A particle on two triangles that share a side with three leads

A particle hops with amplitude −1 along the bonds 1–2, 1–3, 2–3, 2–4, 3–4, and along semi-infinite chains: two at site 2 and one at site 4. The graph's sites have energies ε, and the chains' sites 0. Is the bottom of the spectrum, E₀, a bound state below the band edge −2?
  (a) ε = (0, 2, 0, 0)
  (b) ε = (2, 2, 2, 0)
  (c) ε = (0, 0, 1, 0)

Bounds are rounded outwards (lower ones down, upper ones up). Percentages come from the rounded numbers as printed.

(a) No hopping is positive, so for any positive ψ, H minus the ratios Hψ/ψ is a sum of squares. The least ratio is therefore a lower bound, even if ψ is not normalizable. Let ψ change by a factor x with each step out along a chain, where the ratio is then −x − 1/x. With x = 6/11 and ψ = (11, 12, 15, 14), Hψ on the graph is
  −12 − 15 = −27, 24 − 11 − 15 − 14 − 144/11 = −320/11, −11 − 12 − 14 = −37, −12 − 15 − 84/11 = −381/11
The least ratio is −381/154 there and −157/66 outside, so E₀ ≥ −381/154 ≥ −2.4741.

For an upper bound, take x = 1/2 and ψ = (6, 6, 8, 7). A chain at site i has the amplitudes ψᵢx, ψᵢx², …, which add ψᵢ²x²/(1 − x²) to the squared norm and −2ψᵢ²x/(1 − x²) to the energy. Over the chains Σψᵢ² = 121, so ⟨H⟩ = [−2(36 + 48 + 48 + 42 + 56) + 72 − 121·(4/3)]/[185 + 121·(1/3)] = −412/169 ≤ −2.4378. As that is below −2, the particle binds.

Hence −2.4741 ≤ E₀ ≤ −2.4378, a gap of 8.3% of the trial state's binding energy (2.4378 − 2 = 0.4378). Numerically (uncertified) E₀ ≈ −2.4407, so the lower bound has 92% of the slack.

(b) With x = 7/9 and ψ = (6, 14, 10, 19), Hψ is
  12 − 14 − 10 = −12, 28 − 6 − 10 − 19 − 196/9 = −259/9, 20 − 6 − 14 − 19 = −19, −14 − 10 − 133/9 = −349/9
The least ratio is −37/18 there and −130/63 outside, so E₀ ≥ −130/63 ≥ −2.0635.

For an upper bound, take x = 4/5 and ψ = (3, 7, 5, 9). Over the chains Σψᵢ² = 179, so ⟨H⟩ = [−2(21 + 15 + 35 + 63 + 45) + 18 + 98 + 50 − 179·(40/9)]/[164 + 179·(16/9)] = −2222/1085 ≤ −2.0479. As that is below −2, the particle binds.

Hence −2.0635 ≤ E₀ ≤ −2.0479, a gap of 33% of the trial state's binding energy (2.0479 − 2 = 0.0479). Numerically E₀ ≈ −2.0492, so the lower bound has 92% of the slack.

(c) With x = 3/7 and ψ = (17, 29, 18, 20), Hψ is
  −29 − 18 = −47, −17 − 18 − 20 − 174/7 = −559/7, 18 − 17 − 29 − 20 = −48, −29 − 18 − 60/7 = −389/7
The least ratio is −389/140 there and −58/21 outside, so E₀ ≥ −389/140 ≥ −2.7786.

For an upper bound, take x = 3/7 and ψ = (4, 7, 4, 5). Over the chains Σψᵢ² = 123, so ⟨H⟩ = [−2(28 + 16 + 28 + 35 + 20) + 16 − 123·(21/20)]/[106 + 123·(9/40)] ≤ −2.7465. As that is below −2, the particle binds.

Hence −2.7786 ≤ E₀ ≤ −2.7465, a gap of 4.3% of the trial state's binding energy (2.7465 − 2 = 0.7465). Numerically E₀ ≈ −2.7492, so the lower bound has 92% of the slack.